Grand potential of free fermions on a three-dimensional net with coordination 4, 5 and 6 at T = 1

The infinite net has sites A, B, C and D in each cell (r₁,r₂,r₃). The bonds are A–B, A–C, A–C(0,1,0), A–C(0,0,−1), A–C(0,1,−1), B–C(1,0,0), B–D, B–D(0,1,0), B–D(0,0,−1), C–D and their translates, where a bare letter means cell 0. Spinless fermions hop with the one-particle matrix h, whose elements are −1 on every bond, at zero chemical potential. With Boltzmann's constant 1, bound W = −T ln 2 − Ω, where Ω is the grand potential per site.

Bounds are rounded outwards (lower ones down, upper ones up), and the gaps between them come from the printed numbers.

Over h's eigenvalues ε, Ω = ⟨ε⟩/2 − T⟨ln 2cosh(ε/2T)⟩. So W is the mean of g(x) = ln cosh((1/2)√x) over the spectrum of x = h². As a sum of T ln(1 + x/ν²) over Matsubara frequencies ν, g has derivatives of alternating sign. The absolute entries of h map the site weights (6, 5, 6, 4) to (29, 24, 33, 21), at most 11/2 times as much, so x ≤ 121/4.

Summing the squares in a row of hᵏ gives the diagonal of h²ᵏ.
At A, h²: 5×1² = 5; h⁴: 5² + 7×2² + 10×1² = 63; h⁶: 3×13² + 2×12² + 2×5² + 2×4² + 11×3² + 3×2² + 19×1² = 1007; h⁸: 63² + 4×36² + 3×33² + 24² + 2×23² + 2×21² + 2×20² + 19² + 18² + 17² + 2×10² + 4×8² + 3×7² + 6×6² + 6×5² + 18×4² + 3×3² + 10×2² + 9×1² = 18043.
At B, h²: 5×1² = 5; h⁴: 5² + 3×2² + 12×1² = 49; h⁶: 12² + 10² + 3×9² + 2×5² + 2×4² + 7×3² + 11×2² + 11×1² = 687; h⁸: 49² + 3×35² + 25² + 6×20² + 19² + 18² + 2×17² + 16² + 2×10² + 4×8² + 2×6² + 11×5² + 10×4² + 17×2² + 14×1² = 11665.
At C, h²: 6×1² = 6; h⁴: 6² + 7×2² + 9×1² = 73; h⁶: 3×13² + 2×12² + 10² + 2×5² + 2×4² + 14×3² + 9×2² + 9×1² = 1148; h⁸: 73² + 4×39² + 3×35² + 3×25² + 2×22² + 18² + 3×17² + 2×10² + 5×8² + 3×7² + 6×6² + 4×5² + 16×4² + 5×3² + 13×2² + 11×1² = 20469.
At D, h²: 4×1² = 4; h⁴: 4² + 3×2² + 11×1² = 39; h⁶: 12² + 3×9² + 2×5² + 2×4² + 4×3² + 5×2² + 19×1² = 544; h⁸: 39² + 3×33² + 24² + 18² + 6×17² + 16² + 2×15² + 2×10² + 5×8² + 2×6² + 7×5² + 10×4² + 2×3² + 14×2² + 14×1² = 9143.

For k = 0, 1, …, the moments mₖ = ⟨xᵏ⟩ begin 1, 5, 56, 1693/2, 14830, 282225, 11325241/2, 235878317/2. The means of (121/4 − x)xᵏ begin 101/4, 381/4, 1695/2, 86213/8, 332765/2, 11498743/4.

A Gauss, Radau or Lobatto rule replaces the spectrum by a few weighted nodes with the same moments up to order K, fixing none, one or both ends of x's range as nodes. The others are the roots of a polynomial that is orthogonal under the weight which vanishes at those ends. The rule integrates a Hermite interpolant of g, whose remainder has one sign, so rules with a node at 0 give lower bounds and the others upper bounds.
K = 1: Lobatto gives (101/121) g(0) + (20/121) g(121/4), so W ≥ 0.340.
   Gauss gives g(5), so W ≤ 0.527.
K = 2: Radau gives (31/56) g(0) + (25/56) g(56/5), so W ≥ 0.453.
   Radau gives 0.9536 g(381/101) + 0.04637 g(121/4) ≈ 0.393 + 0.096, so W ≤ 0.489.
K = 3: Lobatto gives 0.4808 g(0) + 0.5014 g(1130/127) + 0.01782 g(121/4) ≈ 0 + 0.4250 + 0.0367, so W ≥ 0.4617.
   Gauss, from the roots of 62x² − 1133x + 2193, gives 0.7982 g(2.201) + 0.20179 g(16.074) ≈ 0.2020 + 0.2683, so W ≤ 0.4703.
K = 4: Radau, from the roots of 102x² − 2488x + 10597, gives 0.3651 g(0) + 0.52225 g(5.4989) + 0.11264 g(18.893) ≈ 0 + 0.2981 + 0.1682, so W ≥ 0.4663.
   Radau, from the roots of 394458x² − 6124333x + 9862953, gives 0.74264652 g(1.8249652) + 0.2501808 g(13.70098) + 0.00717271 g(121/4) ≈ 0.1579089 + 0.2957091 + 0.0147825, so W ≤ 0.4685.
K = 5: Lobatto, from the roots of x² − 21.78575x + 80.70126, gives 0.3318 g(0) + 0.522120 g(4.73224) + 0.143085 g(17.0535) + 0.0029455 g(121/4) ≈ 0 + 0.262160 + 0.198546 + 0.006070, so W ≥ 0.46677.
   Gauss, from the roots of 332734x³ − 10207738x² + 72791452x − 73983263, gives 0.61660 g(1.2153) + 0.311435 g(8.8957) + 0.0719693 g(20.567) ≈ 0.08928 + 0.26396 + 0.11408, so W ≤ 0.46732.

Gaps are relative to the last row's midpoint, W ≈ 0.467, and K = 9 is skipped.
K | W ≥ | W ≤ | gap/W
6 | 0.46702 | 0.46718 | 0.034%
7 | 0.467061 | 0.467102 | 0.0088%
8 | 0.467081 | 0.467093 | 0.0026%
10 | 0.46708591 | 0.46708681 | 0.00019%
11 | 0.46708613 | 0.46708640 | 5.8×10⁻⁵%
These rules and 14 exact moments took 0.5 s. The high-temperature series begins 5/8 − 7/24 + 1693/5760 − 25211/64512 ≈ 0.2365, with growing terms from the second on. At K = 8, knowing only x ≤ 121/2 gives W ≤ 0.467097, and having no ceiling W ≤ 0.467102, which multiply the gap by 1.3 and 1.8.

The derivatives of ½√x tanh(√x/2T) and of √x alternate too. At K = 11, the first gives the energy −0.7482356 ≤ ⟨H − μN⟩ ≤ −0.7482321 per site, hence for the entropy s = (⟨H − μN⟩ − Ω)/T, 0.4119977 ≤ s ≤ 0.4120015. The second gives −0.946 ≤ Ω ≤ −0.917 at T = 0.